C–D stretches of S-methyl thioformate, deuterated, with 2 quanta

In S-methyl thioformate (SMILES CSC=O), with the dihedral O–C–S–C near 0°, take 3 C–D bonds that share their C atom (with D in place of H), namely those of the CD₃ group, and no other motion. With Δrᵢ a bond's extension and Morse parameters a = (1.92, 1.94, 1.94) Å⁻¹, let xᵢ = aᵢΔrᵢ ∈ ℝ, pᵢ = −i∂/∂xᵢ and yᵢ = 1 − exp(−xᵢ). Masses, angles and B3LYP/def2-SVP force constants, rounded, give in cm⁻¹

H = 36p₁² + 36.8(p₂² + p₃²) − 3.59(p₁p₂ + p₁p₃) − 3.51p₂p₃ + 37100y₁² + 36200(y₂² + y₃²) + 140(y₁y₂ + y₁y₃) + 240y₂y₃.

With eigenvalues E₀ ≤ E₁ ≤ … counted by multiplicity, enclose the cluster E₄ to E₉, in which the bonds share 2 quanta. All claims are about this model, not about experiment.

Bounds, including derived ones and the highest Ritz value, are rounded outwards (lower ones down, upper ones up), and the fraction paid for each cross term is rounded up. Percentages come from the printed numbers.

Uncoupled, the Morse levels are 2311.363(v + ½) − 36(v + ½)² for bond 1 and 2308.385(v + ½) − 36.8(v + ½)² for bonds 2, 3. In products of those states the cluster's diagonal energies are 7843.8 for |200⟩; 7911.4 for |110⟩, |101⟩; 7833.1 for |020⟩, |002⟩; 7907.0 for |011⟩. Moving one quantum gives elements such as ⟨200|H|110⟩ = −72.0, ⟨110|H|101⟩ = −48.8, ⟨110|H|020⟩ = −71.9, ⟨110|H|011⟩ = −52.2 and ⟨020|H|011⟩ = −67.2; for harmonic bonds 1 and 2 with a single quantum it would be −1.795·31.73 + 70/31.73 = −54.7, where 31.73 is the geometric mean of √(37100/36) and √(36200/36.8). The eigenvalues of this block are the usual local-mode estimate, and are not bounds.

To count levels, pay for each cross term out of its two squares (2|ab| ≤ a² + b²). That leaves (0.9, 0.902, 0.902) of the pᵢ² terms and (0.996, 0.994, 0.994) of the yᵢ² terms, so H is at least a sum of Morse oscillators with levels 2188.362(v + ½) − 32.4(v + ½)² for bond 1 and 2185.771(v + ½) − 33.1936(v + ½)² for bonds 2, 3. It gives E₄ ≥ 7427.6, which is 243 too low. But it has just 10 states with at most 2 quanta, and the lowest of the others, |003⟩, proves E₁₀ ≥ 9414.2.

That is 1419 above the highest Ritz value in those 10 products, 7994.84, so Temple's inequality, with that Ritz vector's variance, gives E₉ ≥ 7983.15. For the other levels it would divide by spacings inside the cluster. Lehmann's method needs only the outer gap: if (H − λ)(H − 9414.2) is negative on a j-dimensional space, then E_(10−j) > λ. The table gives the distance between Lehmann's and Ritz's bounds before rounding (but with their floating-point margins), for three levels and for the widest in the cluster, which is also given relative to the cluster's spread of 320.

quanta in the basis | functions | E₀ | E₄ | E₉ | widest | widest/spread | time
≤ 2 | 10 | 0.11 | 24 | 12 | 24 | 7.5% | 50 ms
≤ 4 | 35 | 0.00086 | 2.6 | 1.1 | 2.6 | 0.81% | 60 ms
≤ 6 | 84 | 9.5×10⁻⁶ | 0.028 | 0.015 | 0.028 | 0.0088% | 100 ms
≤ 8 | 165 | 3.9×10⁻⁷ | 0.00048 | 0.00025 | 0.00048 | 0.00015% | 400 ms

The best enclosures are 3434.52164 ≤ E₀ ≤ 3434.52165 and the following. The last column is the Ritz state's weight on products with all quanta in one bond, uncertified.

level | enclosure | block's eigenvalue | which is | weight
E₄ | [7670.75809, 7670.75859] | 7679.32 | too high | 0.45
E₅ | [7795.91674, 7795.91711] | 7802.00 | too high | 0.83
E₆ | [7804.45175, 7804.45211] | 7810.56 | too high | 0.83
E₇ | [7956.71942, 7956.71976] | 7960.38 | too high | 0.53
E₈ | [7989.13505, 7989.13531] | 7992.89 | too high | 0.17
E₉ | [7991.03991, 7991.04017] | 7994.77 | too high | 0.19

The same calculation encloses the lower clusters. The lowest 3 levels of a cluster span [159.39, 159.40] with 1 quantum and [133.69, 133.70] with 2. So for these C–D bonds the span provably shrinks from 1 to 2 quanta.

Gaps and ratios use the printed bounds unless stated. Intermediate decimals and uncertified values are each rounded from full precision.